A ground-state bootstrap for the XYZ chain in a field

Each site n ∈ ℤ has a spin ½, with Pauli matrices Xₙ, Yₙ, Zₙ, and

H = Σₙ [XₙXₙ₊₁ + 0.25 YₙYₙ₊₁ − 2 ZₙZₙ₊₁ − 0.5 Zₙ].

Without a trial state, bound ⟨Zₙ⟩ and the energy per site, e, in every translation-invariant ground state.

Bounds are rounded outwards (lower ones down, upper ones up). Widths and percentages come from the printed bounds.

A ground state is stationary and no local operator A can lower its energy, so ⟨[H, A]⟩ = 0 and ⟨A†[H, A]⟩ ≥ 0. Here

[H, Xₙ] = 2i(−0.5Yₙ − 0.25Yₙ₋₁Zₙ − 2Zₙ₋₁Yₙ − 2YₙZₙ₊₁ − 0.25ZₙYₙ₊₁),
[H, Yₙ] = 2i(0.5Xₙ + Xₙ₋₁Zₙ + 2Zₙ₋₁Xₙ + 2XₙZₙ₊₁ + ZₙXₙ₊₁),
[H, Zₙ] = 2i(−Xₙ₋₁Yₙ + 0.25Yₙ₋₁Xₙ + 0.25XₙYₙ₊₁ − YₙXₙ₊₁).

A semidefinite program over locally translation-invariant density matrices on three spins gives only ⟨Zₙ⟩ ≥ −1. Each line adds one equation, or the real part of one inequality, rescaled and with its strings translated to the origin. It was picked for its gain and brevity, from up to 12 violated ones tried at that step. Its value at the previous optimum and the program's new bound follow. Any last steps that gained almost nothing are left out.
- A = X₁Y₂: ⟨3Z₁ + 2X₁X₂ − 2Y₁Y₂ + 8X₁X₂Z₃ + 4X₁Z₂X₃ − Y₁Z₂Y₃ − 8Z₁Y₂Y₃⟩ = 0 (was −3.00), and now ⟨Zₙ⟩ ≥ −0.971.

Starting afresh from ⟨Zₙ⟩ ≤ 1:
- A = X₁Y₂: ⟨3Z₁ + 2X₁X₂ − 2Y₁Y₂ + 8X₁X₂Z₃ + 4X₁Z₂X₃ − Y₁Z₂Y₃ − 8Z₁Y₂Y₃⟩ = 0 (was 3.00), and now ⟨Zₙ⟩ ≤ 0.987.

Starting afresh from e ≤ 2.348:
- A = X₂ + iZ₁Y₂: ⟨5X₁X₂ + 2Y₁Y₂ − 16Z₁Z₂ + 8Z₁Z₃⟩ ≤ −8 (was 23.04), and now e ≤ 0.009.
- A = 2Z₂ + iX₁Y₂ + iY₁X₂: ⟨8Z₁ − 23X₁X₂ − 2Y₁Y₂ + 10Z₁Z₂ − 8X₁X₃ + 2Y₁Y₃ + 16Z₁Z₃⟩ ≥ 6 (was −22.53), and now e ≤ −0.701.
- A = 2Z₁ + X₁X₂ − Y₁Y₂: ⟨14Z₁ − 24X₁X₂ − Y₁Y₂ + 16Z₁Z₂ + 16Z₁Z₃ − 8X₁X₂Z₃ + 8Y₁Y₂Z₃ − 8Z₁X₂X₃ + 8Z₁Y₂Y₃⟩ ≥ 0 (was −6.35), and now e ≤ −0.723.

The state may be averaged over complex conjugation and over the Pauli strings that commute with H, which settles many equations. With the remaining ones that fit the window (for single strings A within it), and the inequalities of all A on k adjacent spins, the bounds are as follows. Widths are those of e, relative to the estimate |e| ≈ 2.55774 from the trial state below.

spins | k | equations | ⟨Zₙ⟩ | e | width / |e| | time
3 | 2 | 2 | −0.963 to 0.987 | −2.573 to −1.022 | 61% | 0.08 s
4 | 3 | 10 | −0.940 to 0.979 | −2.563 to −1.534 | 40% | 0.3 s
5 | 3 | 44 | −0.921 to 0.977 | −2.559 to −1.574 | 39% | 0.8 s
6 | 3 | 184 | −0.920 to 0.977 | −2.558 to −1.583 | 38% | 10 s

A matrix-product state of bond dimension 16 has ⟨Zₙ⟩ = 0.9757 and proves e ≤ −2.55774. On six spins:

conditions | ⟨Zₙ⟩
equations only | −0.920 to 0.977
equations, k = 1 | −0.920 to 0.977
equations, k = 2 | −0.920 to 0.977
equations, k = 3 | −0.920 to 0.977
e ≤ −2.55774 only | 0.9723 to 0.9781
equations, k = 3, e ≤ −2.55774 | 0.97491 to 0.97574

The interval from commutators, of width 1.897, is 327 times wider than the one from the trial energy, of width 0.0058. Without a trial state, the best bounds are −0.920 ≤ ⟨Zₙ⟩ ≤ 0.977 and −2.558 ≤ e ≤ −1.583. They come from the first table's row for six spins. The programs' certificates are not printed.